The low levels of Be₂He₂H₃¹⁴⁺ as a piece of the honeycomb lattice

Nuclei 1–7, of charges 2, 2, 1, 1, 1, 4, 4, are fixed in the xy plane at (0,0), (0,4), (2,0), (2,2), (2,4), (3,1) and (3,3), with x in units of 0.25 and y in units of 0.25√3. An electron in ℝ³, at distances r₁, …, r₇ from them, has H = −½Δ − 2/r₁ − 2/r₂ − 1/r₃ − 1/r₄ − 1/r₅ − 4/r₆ − 4/r₇ in atomic units. Which levels lie below −11.52, and in what order?

Bounds are rounded outwards (lower ones down, upper ones up). Gaps come from the printed bounds.

The point group C₂v makes the sites within {1,2}, {3,5} and {6,7} equivalent. Its 4 symmetry sectors are named here by a function that belongs to each, about the centroid, (s) being the invariant one. The second level of (s) is called 2(s). One s orbital on each of the 7 sites spans 4×(s) and 3×(y), and the 21 p orbitals span 7×(s), 7×(y), 4×(z) and 3×(yz).

The table gives the distances Rᵢⱼ and, from their unrounded values, the potential of the other charges Zⱼ and ⟨H⟩ (rounded up) in each nucleus's own 1s orbital.
site | to 1 | to 2 | to 3 | to 4 | to 5 | to 6 | to 7 | Σ Zⱼ/Rᵢⱼ | 1s energy
1 | 0 | 1.73 | 0.5 | 1 | 1.80 | 0.866 | 1.5 | 12.0 | −12.9
3 | 0.5 | 1.80 | 0 | 0.866 | 1.73 | 0.5 | 1.32 | 17.9 | −10.7
4 | 1 | 1 | 0.866 | 0 | 0.866 | 0.5 | 0.5 | 22.3 | −12.1
6 | 0.866 | 1.5 | 0.5 | 0.5 | 1.32 | 0 | 0.866 | 13.0 | −20.7

By Birman–Schwinger, the levels below −(4.8)²/2 are as many as the eigenvalues above 4.8 of Σ ZᵢPᵢₙ/n, where Zᵢ is site i's charge and Pᵢₙ projects on its shell n of Sturmians (hydrogen orbitals with exponent 4.8) in the inner product of −½Δ + 11.52. Past shell N, replacing 1/n by 0 can only lower that count, and by 1/(N+1) only raise it. The larger count is finite once 15/(N+1) < 4.8, from N = 3 on. Interval arithmetic gives these numbers of levels in each sector, and of states in all:
N | (s) | (y) | (z) | others | states | time
2 | ≥1 | ≥0 | ≥0 | ≥0 | ≥1 | 6 ms
3 | 1–5 | 1–4 | 0–1 | 0–1 | 2–11 | 20 ms
4 | 2–4 | 1–2 | 0–1 | 0 | 3–7 | 20 ms
6 | 3 | 2 | 1 | 0 | 6 | 70 ms
So exactly 6 states, not counting spin, lie below −11.52.

Moving the exponent from 4.8 until a count changes encloses each level E.
level | N=4 (0.1 s) | N=8 (0.4 s) | N=11 (2.9 s) | functions | last gap/(−E)
1(s) | [−23.5, −19.7] | [−22.29, −21.85] | [−22.20, −22.02] | 1019 | 0.8%
2(s) | [−15, −12] | [−14.11, −13.90] | [−14.069, −14.006] | 1019 | 0.4%
3(s) | [−14.0, −9.6] | [−12.90, −12.64] | [−12.85, −12.78] | 1019 | 0.5%
1(y) | [−21.7, −16.0] | [−19.90, −19.23] | [−19.76, −19.48] | 983 | 1%
2(y) | [−14.3, −9.1] | [−12.87, −12.40] | [−12.78, −12.62] | 983 | 1%
1(z) | [−12.9, −11.1] | [−12.577, −12.510] | [−12.568, −12.552] | 785 | 0.1%
Of 11 pairs of levels in different sectors, these columns order 5, 9 and 10. N = 11 proves 1(s) < 1(y) < 2(s) < (3(s), 2(y), overlapping) < 1(z).

The counts are also what Lehmann's method needs. If (H−λ)(H+11.52) is negative on the span of m independent trial functions of a sector, the top m of its counted levels lie above λ. With Ritz's upper bounds, even-tempered s, p, d and f Gaussians of that symmetry give
1(s) in [−22.13197, −22.13183], 2(s) in [−14.04684, −14.04656] and 3(s) in [−12.82807, −12.82760] (396 functions, 24 s);
1(y) in [−19.65610, −19.65594] and 2(y) in [−12.72276, −12.72232] (353 functions, 22 s).
Taking the better of each pair of bounds, 1(s) < 1(y) < 2(s) < 3(s) < 2(y) < 1(z).

The first excitation, to 1(y), costs between 2.47 and 2.48.

With all lengths times 2, N = 11 gives 1(s) in [−14.99, −14.15], 1(y) in [−14.84, −13.90], 2(s) in [−9.79, −9.51], 3(s) in [−9.01, −8.88], 2(y) in [−8.84, −8.63] and 1(z) in [−8.252, −8.197]. These enclosures don't show that any pair changes order.